Foreseeing from small pieces where a 2-RDM bound needs help: 6 electrons in 6 orbitals of the penta-2,4-dieniminium ion

The penta-2,4-dieniminium ion (C₅H₈N⁺, SMILES C=C/C=C/C=[NH2+], with its heavy atoms numbered from the left). Bond lengths in Å: C1–C2 1.34; C2–C3 1.42; C3–C4 1.37; C4–C5 1.40. We keep 6 electrons in 6 localized RHF/6-31G orbitals, and freeze the other 38. Filled in the mean field: 1 = σ(C2–C3), 2 = π(C3–C4–C5), 3 = π(C1–C2). Empty: 4 = π*(C3–C4), 5 = π*(C1–C2), 6 = σ*(C2–C3).

H = Σ h_pq E_pq + ½ Σ (pq|rs)(E_pq E_rs − δ_qr E_ps), where E_pq = a_p†a_q + b_p†b_q, and a and b annihilate up and down electrons. Our bounds are for this finite model, defined by these rounded integrals, with h_pq = h_qp, (pq|rs) = (qp|rs) = (rs|pq) and all others zero. Repulsion integrals under 12 were replaced by their mean field. All energies are in millihartree.
h11 = −3124, h22 = −2037, h33 = −2184, h44 = −2040, h55 = −1780, h66 = −1998, h16 = −7, h23 = −145, h24 = −216, h25 = −1, h34 = −47, h35 = 290, h45 = −19
(11|11) = 732, (11|22) = 304, (11|33) = 406, (11|44) = 455, (11|55) = 371, (11|66) = 668, (22|22) = 418, (22|33) = 207, (22|44) = 389, (22|55) = 189, (22|66) = 301, (33|33) = 423, (33|44) = 288, (33|55) = 434, (33|66) = 410, (44|44) = 490, (44|55) = 255, (44|66) = 452, (55|55) = 495, (55|66) = 383, (66|66) = 662
(13|13) = 30, (14|14) = 26, (15|15) = 19, (16|16) = 153, (24|24) = 95, (34|34) = 39, (35|35) = 124, (36|36) = 17, (45|45) = 17, (46|46) = 29, (56|56) = 17
(11|23) = 42, (11|24) = 96, (11|34) = 18, (11|35) = −111, (11|45) = 35, (22|16) = −51, (22|23) = 15, (22|24) = −43, (22|25) = 33, (22|34) = 45, (22|35) = −33, (22|45) = −16, (33|16) = 61, (33|24) = 47, (33|25) = −24, (33|34) = −46, (33|35) = −25, (33|45) = 32, (44|16) = −82, (44|23) = 38, (44|24) = 53, (44|25) = 17, (44|34) = 58, (44|35) = −55, (55|16) = 74, (55|24) = 36, (55|25) = −35, (55|34) = −58, (55|35) = 27, (55|45) = 25, (66|23) = 37, (66|24) = 93, (66|35) = −110, (66|45) = 43
(12|13) = 12, (12|14) = 14, (12|46) = −14, (13|14) = 13, (13|15) = −23, (13|36) = 12, (13|46) = −22, (13|56) = −17, (14|26) = −12, (14|46) = −23, (15|36) = −13, (15|46) = 13, (15|56) = 16, (16|23) = −17, (16|24) = −30, (16|34) = −56, (16|35) = −34, (16|45) = 25, (23|24) = 20, (23|34) = 14, (23|35) = −17, (24|25) = −17, (24|34) = 14, (24|45) = 13, (25|35) = −15, (26|46) = 12, (34|45) = −14, (35|45) = −33, (36|56) = −15

We want to raise a lower bound on the energy E of the lowest singlet. In a large molecule, trying every condition would be too slow. Can small pieces of it, as in the method of increments, tell us which to add? The variational 2-RDM (two-electron reduced density matrix) lower bound, or bootstrap, is a semidefinite program. Its unknowns are the one- and two-body moments (expectation values), and it minimizes ⟨H⟩ under conditions that the true state meets. The moments that it finds, the minimizer, need not be those of any state. They can be taken real, and averaged over spin rotations and the changes of orbitals' signs that leave H unchanged. We start with the sum rules ⟨N⟩ = 6, ⟨E_pq N⟩ = 6⟨E_pq⟩ and ⟨S²⟩ = 0, and with ⟨O†O⟩ ≥ 0 for every O that removes two electrons (the P condition), adds two (Q) or moves one (G). At each step we try several further conditions, and keep the cheapest that gains at least two thirds as much as the best.

For orbital 1, say, α1 = a1†a1, β1 = b1†b1, α1′ = 1 − α1, n1 = E11, m1 = 2 − n1, and z1 and d1 project on zero and double occupation. A configuration lists the number of electrons in each orbital. The upper bound comes from a truncated configuration-interaction (CI) trial state, here multireference CISD (up to two electrons moved from 222000 or 220020), at −9566.782. Its main configurations, with their weights rounded down, are 222000 93.7%, 220020 3.0%, 202200 1.3%, 022002 0.39%, 121101 0.33%, 202110 0.21%. We build several such states with the help of full CI, which is affordable here, and pick one with a small error. Full CI also guides the search, by showing how much is left to gain. Numbers are computed in floating point unless they are called proved. Proved bounds are rounded outwards. Unproved energies and gains can be off by 1 in their last digit, as we round them so that they add up. Working uses the printed numbers, an expectation value given without working uses the unrounded moments, and a 0 may be a small number rounded.

We group each empty orbital with the filled one with which it has the largest exchange integral (pq|pq), which gives {1,6}, {2,4} and {3,5}. A piece is a few of these groups, with the other orbitals frozen at their mean-field occupations. P, Q and G are exact for two electrons or two holes, so the error starts with pairs of groups. We compare them with the lowest singlet of each such piece that has two to four empty orbitals.
piece | filled orbitals | largest integral that excites both | gap
{1,2,4,6} | σ(C2–C3) and π(C3–C4–C5) | (16|24) = −30 | 1.278
{1,3,5,6} | σ(C2–C3) and π(C1–C2) | (16|35) = −34 | 1.177
{2,3,4,5} | π(C3–C4–C5) and π(C1–C2) | (25|35) = −15 | 1.189
If these errors simply added, the whole bound's would be 3.644.

Step 1. P, Q and G give −9573.967, which leaves a gap of 7.185. We show a few of the moments, rounded, in units of 10⁻⁴. We mostly pick ones that differ a lot from the trial state's, or that a test below depends on.
moment | meaning | trial state | minimizer
z1 | σ(C2–C3) empty | 44 | 63
m1m2 | holes in σ(C2–C3) times holes in π(C3–C4–C5) | 9 | 167
m1n6 | holes in σ(C2–C3) times electrons in σ*(C2–C3) | 218 | 305
m2m3 | holes in π(C3–C4–C5) times holes in π(C1–C2) | 45 | 407
n4n5 | electrons in π*(C3–C4) times electrons in π*(C1–C2) | 56 | 452
E21E64 | electrons from σ(C2–C3) to π(C3–C4–C5) and from π*(C3–C4) to σ*(C2–C3) | 117 | 208
E61E43 | electrons from σ(C2–C3) to σ*(C2–C3) and from π(C1–C2) to π*(C3–C4) | 1120 | 1520
Against the trial state, the minimizer changes the terms of H that move no electrons by +9.71. Among the others, it saves most on moving two electrons from σ(C2–C3) and π(C1–C2) to π*(C3–C4) and σ*(C2–C3) (−4.48), then a pair from π(C3–C4–C5) to π*(C3–C4) (−2.70), then a pair from σ(C2–C3) to σ*(C2–C3) (−1.93).
With K = n4 + n5 + n6 electrons excited, ⟨K(K − 1)⟩/⟨K⟩ would be 1 for double excitations alone. It is 1.03 in the trial state and 1.91 in the minimizer, whose excitations come in larger bunches.

To find the numbered tests, we scan thousands of simple inequalities at the minimizer, and pick a few that it breaks, favouring short ones with a large estimated gain.

(1) X = α2′ + α6 + β6 − α1′ − β1′ takes integer values, so X(X − 1) ≥ 0.
⟨½X(X − 1)⟩ = ⟨α1′ + β1′ + α1′β1′ − α1′α2′ − β1′α2′ − α1′α6 − β1′α6 − α1′β6 − β1′β6 + α2′α6 + α2′β6 + α6β6⟩ = 93 + 93 + 63 − 37 − 46 − 92 − 60 − 60 − 92 + 24 + 33 + 59 = −22, which is impossible. The trial state gives 8.6.

Erdahl's T2 condition is ⟨O†O + OO†⟩ ≥ 0 for any sum O of products of a creator followed by two annihilators. The three-body terms cancel.
(2) This tests the amplitude for moving two electrons from σ(C2–C3) and π*(C3–C4) to π(C3–C4–C5) and σ*(C2–C3) with the T2 operators u = b1†a1a6, v = b2†a1a4 and w = b3†a3a6, writing (u,v) for ⟨u†v + vu†⟩.
(u,u) = ⟨α1β1′α6 + α1′β1α6′⟩ = ⟨α1′ − α1′β1′ − α1′α6 + β1′α6⟩ = 93 − 63 − 92 + 60 = −2, which is already impossible
(v,v) = ⟨α1β2′α4 + α1′β2α4′⟩ = ⟨α1′ − α1′β2′ − α1′α4 + β2′α4⟩ = 93 − 46 − 44 + 205 = 208
(w,w) = ⟨α3β3′α6 + α3′β3α6′⟩ = ⟨α3′ − α3′β3′ − α3′α6 + β3′α6⟩ = 370 − 352 − 35 + 43 = 26
(u,v) = ⟨−a6†b2†b1a4⟩ = −52
(u,w) = ⟨−a1†b3†b1a3⟩ = −8
(v,w) = 0
For O = 4u + v + w, (O,O) = 16(−2) + 208 + 26 + 8(−52) + 8(−8) + 2(0) = −278, which is impossible. The trial state gives 120.

T1 is like T2, but for products of three annihilators. Braces limit O to some orbitals. Doublet or quartet limits O to that spin. We can ask that a few orbitals have a positive reduced density matrix, with only the electron numbers and spins that the other orbitals can complete. Its higher moments are new unknowns, shared with any other condition on those orbitals.
A condition's cost is its number of Lagrange multipliers: one for an equation or inequality, and r(r + 1)/2 for each spin block with r rows, which makes 2034 for P, Q and G. Its gain is the rise in the bound when we add it and solve again. Its gain in its piece is defined in the same way, for the piece made of its own orbitals, with the conditions kept so far that lie there.
condition | cost | gain in its piece | gain
T1 on {2,3,4,5} | 220 | 1.177 | 2.112
quartet T2 on {1,2,4,6} | 300 | 1.265 | 0.951
quartet T2 on {1,3,5,6} | 300 | 1.136 | 0.850
density matrix of {1,2,4,6} | 860 | 1.278 | 1.347
density matrix of {1,3,5,6} | 860 | 1.177 | 1.486
density matrix of {2,3,4,5} | 860 | 1.189 | 2.647
We keep T1 on {2,3,4,5}, and the gap falls to 5.073.

Step 2.
moment | meaning | trial state | minimizer
m1m2 | holes in σ(C2–C3) times holes in π(C3–C4–C5) | 9 | 95
m1n4 | holes in σ(C2–C3) times electrons in π*(C3–C4) | 52 | 170
m2m3 | holes in π(C3–C4–C5) times holes in π(C1–C2) | 45 | 192
n4n5 | electrons in π*(C3–C4) times electrons in π*(C1–C2) | 56 | 207
E61E43 | electrons from σ(C2–C3) to σ*(C2–C3) and from π(C1–C2) to π*(C3–C4) | 1120 | 1361
⟨K(K − 1)⟩/⟨K⟩ is 1.53, against 1.03 in the trial state.

The negative eigenvalues of the whole T1 matrix, over spin orbitals, add up to −830 in those units, with most weight on products of the orbitals 124 (16%), 356 (15%), 146 (7%) and 136 (7%). Those of T2 add up to −4004, led by 6†24 (5%), 1†35 (4%), 4†16 (3%) and 2†16 (3%).

(3) This tests the amplitude for moving two electrons from σ(C2–C3) and π*(C3–C4) to π(C3–C4–C5) and σ*(C2–C3) with the T1 operators u = a1b4a6 and v = a2a6b6.
(u,u) = ⟨α1β4α6 + α1′β4′α6′⟩ = ⟨α1′ − α1′β4 − α1′α6 + β4α6⟩ = 87 − 47 − 86 + 45 = −1, which is already impossible
(v,v) = ⟨α2α6β6 + α2′α6′β6′⟩ = ⟨α2′ − α2′α6 − α2′β6 + α6β6⟩ = 222 − 22 − 23 + 60 = 237
(u,v) = ⟨−a2†b6†b4a1⟩ = −47
For O = 5u + v, (O,O) = 25(−1) + 237 + 10(−47) = −258, which is impossible. The trial state gives 116.

(4) This tests the amplitude for moving two electrons from σ(C2–C3) and π*(C3–C4) to π(C3–C4–C5) and σ*(C2–C3) with the T2 operators u = a2†a1a6, v = b4†a6b6 and w = b1†b2a6.
(u,u) = ⟨α1α2′α6 + α1′α2α6′⟩ = ⟨α1′ − α1′α2′ − α1′α6 + α2′α6⟩ = 87 − 22 − 86 + 22 = 1
(v,v) = ⟨β4′α6β6 + β4α6′β6′⟩ = ⟨β4 − β4α6 − β4β6 + α6β6⟩ = 225 − 45 − 38 + 60 = 202
(w,w) = ⟨β1′β2α6 + β1β2′α6′⟩ = ⟨β2′ − β1′β2′ + β1′α6 − β2′α6⟩ = 222 − 22 + 62 − 23 = 239
(u,v) = ⟨−a2†b6†b4a1⟩ = −47
(u,w) = ⟨a2†b2†b1a1⟩ = 28
(v,w) = ⟨−b1†b6†b4b2⟩ = −2
For O = 10u + 2v − w, (O,O) = 100(1) + 4(202) + 239 + 40(−47) − 20(28) − 4(−2) = −1285, which is impossible. The trial state gives 560.

T2′ extends T2 by letting each of its two squares add its own single annihilators, on any of the same orbitals, to O.
condition | cost | gain in its piece | gain
T1 on {1,2,4,6} | 220 | 1.265 | 1.111
T1 on {1,3,5,6} | 220 | 1.136 | 0.838
quartet T2 on {1,3,5,6} | 300 | 1.136 | 0.872
density matrix of {2,3,4,5} | 860 | 0.011 | 0.535
T2′ on {1,2,4,6} | 2928 | 1.278 | 1.390
T2′ on {2,3,4,5} | 2928 | 0.011 | 0.263
We keep T1 on {1,2,4,6}, and the gap falls to 3.962.

Step 3.
moment | meaning | trial state | minimizer
d6 | σ*(C2–C3) doubly occupied | 41 | 56
m2m3 | holes in π(C3–C4–C5) times holes in π(C1–C2) | 45 | 177
n4n5 | electrons in π*(C3–C4) times electrons in π*(C1–C2) | 56 | 203
E31E65 | electrons from σ(C2–C3) to π(C1–C2) and from π*(C1–C2) to σ*(C2–C3) | 140 | 206
E61E43 | electrons from σ(C2–C3) to σ*(C2–C3) and from π(C1–C2) to π*(C3–C4) | 1120 | 1329
⟨K(K − 1)⟩/⟨K⟩ is 1.46, against 1.03 in the trial state.

(5) This tests the amplitude for moving two electrons from σ(C2–C3) and π*(C1–C2) to π(C1–C2) and σ*(C2–C3) with the T2 operators u = b6†a1a6, v = b4†a2a6 and w = b5†a3a6.
(u,u) = ⟨α1α6β6′ + α1′α6′β6⟩ = ⟨α6 − α1′α6 + α1′β6 − α6β6⟩ = 83 − 81 + 56 − 56 = 2
(v,v) = ⟨α2β4′α6 + α2′β4α6′⟩ = ⟨α6 + α2′β4 − α2′α6 − β4α6⟩ = 83 + 181 − 13 − 30 = 221
(w,w) = ⟨α3β5′α6 + α3′β5α6′⟩ = ⟨α6 + α3′β5 − α3′α6 − β5α6⟩ = 83 + 348 − 34 − 27 = 370
(u,v) = ⟨−a2†b6†b4a1⟩ = −34
(u,w) = ⟨−a3†b6†b5a1⟩ = −56
(v,w) = ⟨−a2†b5†b4a3⟩ = 27
For O = 8u + v + w, (O,O) = 64(2) + 221 + 370 + 16(−34) + 16(−56) + 2(27) = −667, which is impossible. The trial state gives 157.

condition | cost | gain in its piece | gain
T1 on {1,3,5,6} | 220 | 1.136 | 0.677
quartet T2 on {1,2,4,6} | 300 | 0.000 | 0.135
density matrix of {1,3,5,6} | 860 | 1.177 | 0.987
density matrix of {2,3,4,5} | 860 | 0.011 | 0.782
T2′ on {1,2,4,6} | 2928 | 0.013 | 0.279
T2′ on {2,3,4,5} | 2928 | 0.011 | 0.454
The last addition has raised the gain of the density matrix of {2,3,4,5} from 0.535 to 0.782. We keep T1 on {1,3,5,6}, and the gap falls to 3.285.

Step 4.
moment | meaning | trial state | minimizer
m2m3 | holes in π(C3–C4–C5) times holes in π(C1–C2) | 45 | 150
m3n5 | holes in π(C1–C2) times electrons in π*(C1–C2) | 1323 | 1378
m3n6 | holes in π(C1–C2) times electrons in σ*(C2–C3) | 54 | 106
n4n5 | electrons in π*(C3–C4) times electrons in π*(C1–C2) | 56 | 196
E61E43 | electrons from σ(C2–C3) to σ*(C2–C3) and from π(C1–C2) to π*(C3–C4) | 1120 | 1304
Against the trial state, the minimizer changes the terms of H that move no electrons by +6.26. Among the others, it saves most on moving two electrons from σ(C2–C3) and π(C1–C2) to π*(C3–C4) and σ*(C2–C3) (−2.06), then a pair from π(C3–C4–C5) to π*(C3–C4) (−1.53), then a pair from σ(C2–C3) to σ*(C2–C3) (−1.06).
⟨K(K − 1)⟩/⟨K⟩ is 1.38, against 1.03 in the trial state.

The negative eigenvalues of T1 add up to −582, led by 124 (12%), 356 (10%), 135 (10%) and 246 (8%). Those of T2 add up to −2488, led by 1†24 (4%), 1†35 (3%), 6†24 (3%) and 4†14 (3%).

(6) This tests the amplitude for moving two electrons from σ(C2–C3) and π*(C3–C4) to π(C1–C2) and σ*(C2–C3) with the T1 operators u = a3a5a6, v = a1a4a5 and w = a3a4a6.
(u,u) = ⟨α3α5α6 + α3′α5′α6′⟩ = ⟨α3′ − α3′α5 − α3′α6 + α5α6⟩ = 372 − 348 − 25 + 14 = 13
(v,v) = ⟨α1α4α5 + α1′α4′α5′⟩ = ⟨α1′ − α1′α4 − α1′α5 + α4α5⟩ = 91 − 31 − 27 + 41 = 74
(w,w) = ⟨α3α4α6 + α3′α4′α6′⟩ = ⟨α3′ − α3′α4 − α3′α6 + α4α6⟩ = 372 − 61 − 25 + 21 = 307
(u,v) = ⟨−a3†a6†a4a1⟩ = −33
(u,w) = ⟨−a5†a4α3′ + a5†a4α6⟩ = −(−42) + 2 = 44
(v,w) = ⟨a3†a6†a5a1⟩ = 42
For O = 6u + 3v − w, (O,O) = 36(13) + 9(74) + 307 + 36(−33) − 12(44) − 6(42) = −527, which is impossible. The trial state gives 103.

condition | cost | gain in its piece | gain
quartet T2 on {2,3,4,5} | 300 | 0.000 | 0.151
density matrix of {1,2,4,6} | 860 | 0.013 | 0.273
density matrix of {1,3,5,6} | 860 | 0.042 | 0.310
density matrix of {2,3,4,5} | 860 | 0.011 | 0.793
T2′ on {1,2,4,6} | 2928 | 0.013 | 0.115
T2′ on {1,3,5,6} | 2928 | 0.039 | 0.155
We keep the density matrix of {2,3,4,5}, and the gap falls to 2.492.

Step 5.
moment | meaning | trial state | minimizer
m1m3 | holes in σ(C2–C3) times holes in π(C1–C2) | 53 | 117
m1n4 | holes in σ(C2–C3) times electrons in π*(C3–C4) | 52 | 119
m2n4 | holes in π(C3–C4–C5) times electrons in π*(C3–C4) | 629 | 708
E42² | a pair from π(C3–C4–C5) to π*(C3–C4) | −2310 | −2434
E61E43 | electrons from σ(C2–C3) to σ*(C2–C3) and from π(C1–C2) to π*(C3–C4) | 1120 | 1223
⟨K(K − 1)⟩/⟨K⟩ is 1.20, against 1.03 in the trial state.

(7) This tests the amplitude for moving two electrons from σ(C2–C3) and π*(C3–C4) to π(C1–C2) and σ*(C2–C3) with the T1 operators u = a1a2a4, v = a2a3a6 and w = a1a2a5.
(u,u) = ⟨α1α2α4 + α1′α2′α4′⟩ = ⟨α4 + α1′α2′ − α1′α4 − α2′α4⟩ = 219 + 9 − 28 − 182 = 18
(v,v) = ⟨α2α3α6 + α2′α3′α6′⟩ = ⟨α6 + α2′α3′ − α2′α6 − α3′α6⟩ = 78 + 11 − 11 − 26 = 52
(w,w) = ⟨α1α2α5 + α1′α2′α5′⟩ = ⟨α5 + α1′α2′ − α1′α5 − α2′α5⟩ = 377 + 9 − 18 − 36 = 332
(u,v) = ⟨−a3†a6†a4a1⟩ = −31
(u,w) = ⟨a5†a4 − a5†a4α1′ − a5†a4α2′⟩ = −89 − (−2) − (−48) = −39
(v,w) = ⟨−a3†a6†a5a1⟩ = −44
For O = 4u + 3v + w, (O,O) = 16(18) + 9(52) + 332 + 24(−31) + 8(−39) + 6(−44) = −232, which is impossible. The trial state gives 109.

condition | cost | gain in its piece | gain
density matrix of {1,3,5,6} | 860 | 0.042 | 0.296
T2′ on {1,2,4,6} | 2928 | 0.013 | 0.049
T2′ on {1,3,5,6} | 2928 | 0.039 | 0.117
T2′ on {2,3,4,5} | 2928 | 0.000 | 0.000
We keep the density matrix of {1,3,5,6}, and the gap falls to 2.196.

In one more step we solve with 4 conditions, but the one that we would keep narrows the gap by only 6%. We stop without it.

At three of the five steps, a condition with the largest gain in its piece also gained most in the whole. These five additions cost 2380. Leaving out each addition in turn would lose 0.000, 0.819, 0.000, 0.779 and 0.296. So T1 on {2,3,4,5}, for one, could now be dropped. For comparison, P, Q and G would leave 1.664 with all of T1 at a cost of 2695, or 0.844 with all of T2′ at a cost of 30201.

For the conditions that we kept, the Lagrange multipliers write H as a constant plus terms with nonnegative expectation values (a sum-of-squares certificate, too long to print). Rounding them and the trial state, checking in exact arithmetic and rounding the result outwards proves −9568.979 ≤ E ≤ −9566.782.
Evaluating the certificate in the trial state shows where the remaining gap is, rounded so as to add up: 0.172 in P, 0.119 in Q, 1.164 in G, 0.280 in T1 on {1,2,4,6}, 0.309 in the density matrix of {2,3,4,5} and 0.152 in the density matrix of {1,3,5,6}. The other conditions have under 0.001 each. Full CI gives −9567.519, so 0.737 of the gap is the trial state's own error.